The third electron miniband of an InGaAs-based superlattice with six layers in 25.2 nm

At zero in-plane momentum, an electron's envelope u(z) has H = −(d/dz) p (d/dz) + V, with p = (38.1/m) meV nm² for a relative mass m. These model layers repeat without end:

layer | material | d (nm) | V (meV) | m
1 | In0.52Al0.48As | 2.5 | 520 | 0.075
2 | In0.53Ga0.47As | 5 | 0 | 0.043
3 | In0.52Al0.48As | 1.2 | 520 | 0.075
4 | In0.53Ga0.47As | 6 | 0 | 0.043
5 | In0.52Al0.48As | 2.5 | 520 | 0.075
6 | In0.53Ga0.47As | 8 | 0 | 0.043

Enclose miniband 3 for all Bloch vectors, in meV.

All bounds are rounded outwards (lower ones down, upper ones up). Widths, gaps and percentages come from the printed bounds.

A free (Neumann) cut lets u jump, so it can only lower the levels. A hard (Dirichlet) one forces u = 0, and can only raise them. Neither leaves any dependence on the Bloch vector. Cutting all six interfaces leaves boxes with levels V + p(jπ/d)², from j = 0 if free and j = 1 if hard. Here p ≈ 508.0, 886.0, 508.0, 886.0, 508.0, 886.0 and pπ²/d² ≈ 802.2, 349.8, 3482, 242.9, 802.2, 136.6. Rounded outwards, the free levels start 0, 0, 0, 136 and the hard ones 137, 243, 350, 547.

Cutting through the middles of layers 1, 3 and 5 leaves three wells.

between layers | lowest free levels ≥ | lowest hard levels ≤
1 and 3 | 92.1, 417.0 | 162.6, 675.8
3 and 5 | 74.8, 333.8 | 125.5, 516.6
5 and 1 | 60.6, 244.1 | 73.8, 301.5

Sorted, these put miniband 3 in [92.1, 162.6] and miniband 4 above 244.1, which proves a gap between them.

Each level is certified by a count. A layer's solution with end values u and w gives ⟨H − E⟩ = a(u² + w²) − 2buw, where q = √(|E − V|/p), a = pq cot qd and b = pq/sin qd (hyperbolic if E < V). Adding these forms gives an exact Schur complement, a cyclic matrix in which neighbouring interfaces couple by −b (the last by +b if u is antiperiodic). So the levels below E number Σ ⌊qd/π⌋, over layers with E > V, plus that matrix's negative pivots (Wittrick–Williams).

By Floquet theory the bottom of miniband 3 is the third periodic level. At E = 135.5, with p and q unrounded in the later columns:

layer | E − V | q | qd | a | b
1 | −384.5 | 0.8700 | 2.175 | 453.52 | 101.73
2 | 135.5 | 0.3911 | 1.955 | −140.20 | 373.79
3 | −384.5 | 0.8700 | 1.044 | 567.00 | 355.20
4 | 135.5 | 0.3911 | 2.346 | −339.74 | 485.26
5 | −384.5 | 0.8700 | 2.175 | 453.52 | 101.73
6 | 135.5 | 0.3911 | 3.128 | −26393.89 | 26396.17

From the interface before layer 1, the diagonal is −25940.37, 313.32, 426.80, 227.26, 113.78, −25940.37 and the corner entry −26396.17. These rounded entries have pivots −25940, 314, −18.6, 7024, 80.3, 38.4, of the same signs as the exact ones, so the count is 0 + 2 = 2 and the bottom is above 135.5.

The top of miniband 3 is the third antiperiodic level. At E = 137.6:

layer | E − V | q | qd | a | b
1 | −382.4 | 0.8676 | 2.169 | 452.41 | 102.08
2 | 137.6 | 0.3941 | 1.970 | −147.46 | 379.03
3 | −382.4 | 0.8676 | 1.041 | 566.27 | 355.53
4 | 137.6 | 0.3941 | 2.364 | −354.99 | 497.93
5 | −382.4 | 0.8676 | 2.169 | 452.41 | 102.08
6 | 137.6 | 0.3941 | 3.153 | 31677.00 | −31678.92

From the interface before layer 1, the diagonal is 32129.41, 304.95, 418.81, 211.28, 97.42, 32129.41 and the corner entry −31678.92. These rounded entries have pivots 32129, 305, −52.8, 2605, 2.3, −661, of the same signs as the exact ones, so the count is 1 + 2 = 3 and the top is below 137.6.

Bisecting on the same count gives the levels for each choice of cut:

cut at | bottom ≥ | top ≤ | excess over the last row's width | time
every interface | 0 | 350 | 1.8×10⁴% | –
every barrier | 92.1 | 162.6 | 3479% | 0.5 s
middle of layer 1 only | 129.9 | 143.9 | 611% | 0.1 s on average
middle of layer 2 only | 124 | 267 | 7159% | –
middle of layer 3 only | 98.8 | 150.6 | 2529% | –
middle of layer 4 only | 99 | 267 | 8428% | –
middle of layer 5 only | 133.97 | 139.56 | 184% | –
middle of layer 6 only | 87 | 268 | 9088% | –
no cut | 135.59 | 137.56 | – | 75 ms

The free cut in layer 3 loses about 37 at the bottom. Adding γu² just after it and subtracting γu² just before it changes nothing in the uncut crystal, but makes the bound 128.02 at γ = −610, 135.57 at γ = −1200 and 125.88 at γ = −2400 meV nm. These γ are chosen from the uncut crystal's edge state, as about half, once and twice its p(du/dz)/u ≈ −1214 there.

With no cut, the bottom is also at most 135.60 and the top at least 137.55, so the width lies in [1.95, 1.97]. Miniband 2 ends in [87.55, 87.56], so the gap below lies in [48.03, 48.05]. Miniband 4 starts in [267.30, 267.31], so the gap above lies in [129.74, 129.76].